Randomly cut springs in a harmonic strained honeycomb lattice: the zero-point energy

Atoms of mass 1 on the infinite strained honeycomb lattice (zigzag chains, joined by vertical bonds) have one displacement x each. A site has 2 zigzag bonds and 1 vertical bond. A bond costs ½K(x_i − x_j)², with K = 1 (zigzag) and 2 (vertical). Independently, with probability 1/5, each zigzag bond is removed.
Bound the quantum ground-state energy per atom, e, with ħ = 1.

Bounds and ranges, including those in percent, are rounded outwards (lower ends down, upper ends up). Gaps and other percentages come from the printed bounds.

Let ξ = 1 or 0 be the factor on a zigzag bond's stiffness, so that ξ_k = ⟨ξᵏ⟩ = 0.8 for every k ≥ 1. With D the force-constant matrix in mass-weighted coordinates, e = ½ tr √D per atom. This is 0.937365 to 0.937408 if every ξ = 1, and 0.499999 to 0.500001 if every ξ = 0. It is jointly concave in the ξ's and, as a trace norm, jointly convex in their square roots. By Jensen's inequality, the uniform crystal with ξ = 0.8 gives e ≤ 0.8841, and that with ξ = 0.64 = ⟨√ξ⟩² gives e ≥ 0.8374. Raising one ξ lowers D^(−1/2), and with it the slope of e in any other, so e is also concave in the probability. Two pure domains thus give e ≥ 4/5 × 0.937365 + 1/5 × 0.499999 ≥ 0.8498.

At most μ₀ = 1 mode per atom can have ω > 0. The moments μ_k = tr Dᵏ per atom are sums over closed walks on the springs. Staying on one has the weight K(1/m_i + 1/m_j), and stepping to another at the same atom ±K/m. Using one zigzag bond j times brings a factor ξ_j:
μ₁ = 2 + 2ξ₁ = 3.6
μ₂ = 8 + 8ξ₁ + 4ξ₂ + 2ξ₁² = 18.88
μ₃ = 32 + 48ξ₁ + 24ξ₂ + 12ξ₁² + 8ξ₃ + 12ξ₁ξ₂ = 111.36
μ₄ = 128 + 256ξ₁ + 160ξ₂ + 112ξ₁² + 64ξ₃ + 96ξ₁ξ₂ + 16ξ₄ + 32ξ₁ξ₃ + 18ξ₂² + 4ξ₁²ξ₂ = 691.968

Now 2e sums ω over the modes, and μ_k sums ω²ᵏ. By Hölder's inequality, e ≤ ½√(μ₀μ₁) ≤ 0.9487 and e ≥ ½√(μ₁³/μ₂) ≥ 0.7860. Polynomials that are nonnegative for ω ≥ 0 and have no odd power beyond ω, summed over the modes, do better:
(ω − 1)²(ω − 2.5)²(ω² + 7ω + 14.75) = ω⁶ − 17ω⁴ + 138.1875ω² − 214.375ω + 92.1875 ≥ 0, so 428.75e ≤ 92.1875μ₀ + 138.1875μ₁ − 17μ₂ + μ₃, or e ≤ 0.8865.
ω(ω − 1.5)²(ω − 2.5)²(316ω³ + 2528ω² + 7201ω + 7680) = 316ω⁸ − 5597ω⁶ + 36387.25ω⁴ − 129135.9375ω² + 108000ω ≥ 0, so 216000e ≥ 129135.9375μ₁ − 36387.25μ₂ + 5597μ₃ − 316μ₄, or e ≥ 0.8449.

Such polynomials with n double roots need the moments up to μ_2n, and the best roots are Gauss nodes. The moments are exact, from an expansion in the fluctuations of ξ with the listed number of terms.
n | μ_2n/μ_(2n−1) | terms | e ≥ | e ≤ | gap/upper bound | seconds from n − 1 to n
2 | 6.21 | 37 | 0.845 | 0.886 | 4.6% | 0.002
3 | 6.55 | 150 | 0.8609 | 0.8783 | 2.0% | 0.004
4 | 6.76 | 565 | 0.8663 | 0.8754 | 1.0% | 0.005
5 | 6.92 | 2064 | 0.8691 | 0.8744 | 0.61% | 0.01
6 | 7.04 | 7333 | 0.8705 | 0.8739 | 0.39% | 0.03
8 | 7.21 | 88623 | 0.87182 | 0.87343 | 0.18% | 0.5
10 | 7.32 | 1039049 | 0.87236 | 0.87326 | 0.10% | 6
11 | 7.36 | 3528691 | 0.87252 | 0.87322 | 0.080% | 25
In all, 0.87252 ≤ e ≤ 0.87322.

The random mixture lies 2.65% to 2.75% above two pure domains. At other probabilities, with n = 10:
probability | μ₁ | μ₂ | e ≥ | e ≤ | excess over domains
0.1 | 3.8 | 20.42 | 0.90548 | 0.90612 | 1.32% to 1.40%
0.25 | 3.5 | 18.125 | 0.85505 | 0.85618 | 3.2% to 3.5%
0.5 | 3 | 14.5 | 0.7579 | 0.7619 | 5.4% to 6.1%
0.75 | 2.5 | 11.125 | 0.63853 | 0.63898 | 4.78% to 4.87%
0.9 | 2.2 | 9.22 | 0.557151 | 0.557173 | 2.466% to 2.472%